Five strictly correlated electrons in a row of three model atoms

On a continuous line, the density ρ is a sum of normalized peaks, with weights 2.75 for exp(−1.5|x|), 1.25 for exp(−|x − 5|) and 1 for exp(−1.5|x − 10|). Pairs at distance d repel with w = 1/(d + 1). V is the least mean repulsion of any plan, a joint distribution of the five positions with density ρ.

Bounds on the repulsion are rounded outwards (lower ones down, upper ones up), but the terms of a sum to the nearest. Gaps come from the printed numbers.

Let N(x) be the mean number to the left of x. For falling, convex w, Seidl's plan is optimal (Colombo, De Pascale and Di Marino): draw t uniformly from (0, 1), and put the electrons where N(x) = t, t + 1, t + 2, t + 3 and t + 4. It keeps the count in every interval as steady as whole numbers allow. Here the electrons' territories meet at x = −0.21, 0.40, 4.10 and 8.09.

To bound its energy, cut t into K equal slices. Since w is convex, a pair's mean repulsion in a slice is at least w at its mean distance (Jensen), and at most the chord of w there, drawn across all distances that the positions' ranges allow (w at the least, if they are unbounded). For K = 5, with the chords from unrounded positions:
t | ranges of the positions | mean positions | repulsion ≥ | ≤
0 to 0.2 | −∞ to −1.29, −0.21 to −0.09, 0.40 to 0.60, 4.10 to 4.67, 8.09 to 9.41 | −1.958, −0.152, 0.495, 4.412, 8.921 | 0.3564 + 0.2896 + 0.1357 + 0.0842 + 0.6072 + 0.1797 + 0.0993 + 0.2034 + 0.1061 + 0.1815 ≥ 2.243 | 2.500
0.2 to 0.4 | −1.29 to −0.83, −0.09 to 0.01, 0.60 to 0.89, 4.67 to 5.04, 9.41 to 9.86 | −1.031, −0.040, 0.737, 4.868, 9.661 | 0.5023 + 0.3613 + 0.1449 + 0.0855 + 0.5627 + 0.1693 + 0.0934 + 0.1949 + 0.1008 + 0.1726 ≥ 2.387 | 2.415
0.4 to 0.6 | −0.83 to −0.56, 0.01 to 0.12, 0.89 to 1.40, 5.04 to 5.45, 9.86 to 10.15 | −0.68, 0.06, 1.12, 5.23, 10.01 | 0.5747 + 0.3571 + 0.1447 + 0.0855 + 0.4854 + 0.1621 + 0.0913 + 0.1957 + 0.1011 + 0.1730 ≥ 2.370 | 2.398
0.6 to 0.8 | −0.56 to −0.36, 0.12 to 0.24, 1.40 to 2.81, 5.45 to 6.13, 10.15 to 10.62 | −0.455, 0.178, 1.982, 5.751, 10.360 | 0.6124 + 0.2910 + 0.1388 + 0.0846 + 0.3566 + 0.1521 + 0.0894 + 0.2097 + 0.1066 + 0.1783 ≥ 2.219 | 2.282
0.8 to 1 | −0.36 to −0.21, 0.24 to 0.40, 2.81 to 4.10, 6.13 to 8.09, 10.62 to ∞ | −0.286, 0.318, 3.559, 6.908, 11.289 | 0.6234 + 0.2064 + 0.1220 + 0.0795 + 0.2358 + 0.1318 + 0.0835 + 0.2299 + 0.1145 + 0.1858 ≥ 2.012 | 2.192

Averaging over the slices, with the last upper bound standing for V in gap/V:
K | V ≥ | V ≤ | gap/V | time
1 | 2.15 | 4.68 | 112% | 0.01 s
2 | 2.21 | 2.74 | 23% | 0.02 s
5 | 2.2462 | 2.3574 | 4.9% | 0.04 s
20 | 2.2541 | 2.2666 | 0.55% | 0.1 s
100 | 2.25511 | 2.25640 | 0.057% | 0.7 s
500 | 2.255218 | 2.255385 | 0.0074% | 3 s

The dual certificate is the Kantorovich potential u, whose slope at x is the leftward force from the other electrons when one is at x. With u(−∞) = 0, uncertified and from unrounded positions:
x | ρ | N(x) | the others | u′ | u
−3 | 0.023 | 0.015 | −0.2, 0.4, 4.2, 8.3 | 0.14 | 0.70
−2 | 0.10 | 0.069 | −0.2, 0.5, 4.3, 8.8 | 0.23 | 0.88
−1 | 0.46 | 0.308 | 0.0, 0.7, 4.9, 9.7 | 0.42 | 1.20
0 | 2.1 | 1.379 | −0.9, 0.9, 5.0, 9.8 | 0.04 | 1.61
1 | 0.47 | 2.455 | −0.7, 0.0, 5.1, 9.9 | −0.34 | 1.29
2 | 0.13 | 2.713 | −0.4, 0.2, 5.8, 10.4 | −0.16 | 1.05
3 | 0.11 | 2.819 | −0.3, 0.3, 6.2, 10.7 | −0.06 | 0.95
4 | 0.24 | 2.977 | −0.2, 0.4, 7.7, 12.1 | −0.03 | 0.92
5 | 0.63 | 3.375 | −0.9, 0.0, 0.8, 9.8 | −0.06 | 0.86
6 | 0.23 | 3.771 | −0.4, 0.2, 2.5, 10.5 | −0.06 | 0.81
7 | 0.093 | 3.921 | −0.3, 0.3, 3.7, 11.2 | −0.05 | 0.75
8 | 0.068 | 3.994 | −0.2, 0.4, 4.1, 12.9 | −0.04 | 0.71
9 | 0.18 | 4.100 | −1.8, −0.2, 0.5, 4.4 | −0.06 | 0.65
10 | 0.75 | 4.496 | −0.7, 0.1, 1.1, 5.2 | −0.06 | 0.59
11 | 0.17 | 4.887 | −0.3, 0.3, 3.5, 6.7 | −0.06 | 0.53
12 | 0.038 | 4.975 | −0.2, 0.4, 4.0, 7.7 | −0.06 | 0.47

Moving the peaks, with their shapes fixed (K = 200):
centres | V ≥ | V ≤
0, 2.5, 5 | 3.04419 | 3.04491
0, 3.75, 7.5 | 2.55240 | 2.55300
0, 7.5, 15 | 1.93069 | 1.93118
0, 10, 20 | 1.76126 | 1.76177